Two electrons on a 3-sphere, between two solvable couplings

Two electrons on the surface of a 3-sphere in ℝ⁴ have H = −½(∇₁² + ∇₂²) + V, with V = 20/r along the chord r, for unit radius. For a radius of 20 bohr the energy is E/400 hartree. E is the lowest level of symmetry ¹P°, whose states are functions of r times z₁ + z₂.

Bounds are rounded outwards (lower ones down, upper ones up), and λ's fraction of the way between the solvable couplings is rounded down. Relative errors come from the printed numbers.

Write the state as f(r) times the free state with orbital momenta 0 and 1. On f, H = 3/2 + K + V, and means ⟨…⟩ have the weight r²(4 − r²)^(3/2) on [0, 2]. Here Krᵏ = ¼k(k + 6) rᵏ − k(k + 1) rᵏ⁻². With V = λ/r and ε = E − 3/2, f = Σcₖrᵏ needs k(k + 1)cₖ = λcₖ₋₁ + [¼(k − 2)(k + 4) − ε]cₖ₋₂, with c₀ = 1.

To end at degree 5 the series needs ε = 55/4, and then c₁ = (1/2)λ, c₂ = −55/24 + (1/12)λ², c₃ = −(199/288)λ + (1/144)λ³, c₄ = 143/128 − (433/5760)λ² + (1/2880)λ⁴, c₅ = (6859/34560)λ − (713/172800)λ³ + (1/86400)λ⁵ and c₆ = −715/7168 + (33203/2903040)λ² − (67/518400)λ⁴ + (1/3628800)λ⁶. The largest zero of c₆, λ ≈ 18.83991, gives the nodeless ground state f ≈ 1 + 9.420r + 27.29r² + 33.42r³ + 18.18r⁴ + 3.619r⁵.

To end at degree 6 the series needs ε = 18, and then c₁ = (1/2)λ, c₂ = −3 + (1/12)λ², c₃ = −(89/96)λ + (1/144)λ³, c₄ = 21/10 − (67/640)λ² + (1/2880)λ⁴, c₅ = (2673/6400)λ − (39/6400)λ³ + (1/86400)λ⁵, c₆ = −2/5 + (8033/268800)λ² − (73/345600)λ⁴ + (1/3628800)λ⁶ and c₇ = −(55681/1433600)λ + (29989/30105600)λ³ − (1/215040)λ⁵ + (1/203212800)λ⁷. The largest zero of c₇, λ ≈ 25.57120, gives likewise f ≈ 1 + 12.79r + 51.49r² + 92.41r³ + 82.11r⁴ + 35.33r⁵ + 5.872r⁶.

ε(λ) is concave, being a minimum of linear functions, and λ = 20 lies at least 0.17234 of the way from 18.83991 to 25.57120, so ε ≥ 55/4 + 0.17234 × 17/4 ≥ 14.4824. The two exact states, used as trial states, give the tangents 55/4 + 1.16009 × 0.641915 ≤ 14.4947 and 18 − 5.5712 × 0.622296 ≤ 14.5331, whose slopes are their means of 1/r.

At λ = 20 itself, take ε = 14.46, the best from a scan, and stop at degree 6, working with exact coefficients and rounding only for display:
f ≈ 1 + 10r + 30.923r² + 40.947r³ + 24.774r⁴ + 5.9928r⁵ + 0.22291r⁶
(K + V − 14.46)f ≈ 0.2033r⁵ + 0.7891r⁶.
Both are positive, so Barta gives ε ≥ 14.46.
With 14.6 and degree 5:
f ≈ 1 + 10r + 30.9r² + (979/24)r³ + 24.415r⁴ + 5.6026r⁵
(K + V − 14.6)f ≈ −0.2550r⁴ − 4.762r⁵.
Their signs differ everywhere, so the mean energy is lower and ε ≤ 14.6.

⟨Krᵏ⟩ = 0 and ⟨r⟩ = μ = (128/35)/π ≈ 1.164105 give ⟨r²⟩ = 3/2, ⟨r³⟩ = (16/9)μ, ⟨r⁴⟩ = 3, ⟨r⁵⟩ = (128/33)μ, ⟨r⁶⟩ = 7, ⟨r⁷⟩ = (4096/429)μ and ⟨r⁸⟩ = 18, and so on. So Barta's unrounded f has ⟨f²⟩ ≈ 102967, mean 14.46 + 0.0323097 and variance 0.000101. The series ends at degree 6 with one change of sign at λ ≈ 15.53, where the second level is therefore at least 18, and it rises with λ, so Temple subtracts 0.000101/(18 − 14.4923097).

Against the estimate ε ≈ 14.49229499 from 14 powers:
method | ε | relative error
chord | ≥ 14.4824 | 0.068%
series of degree 6 | ≥ 14.46 | 0.22%
Temple | ≥ 14.492280 | 0.00010%
better tangent | ≤ 14.4947 | 0.017%
series of degree 5 | ≤ 14.6 | 0.74%
mean of Barta's f | ≤ 14.492310 | 0.00010%
Hence 15.992280 ≤ E ≤ 15.992310.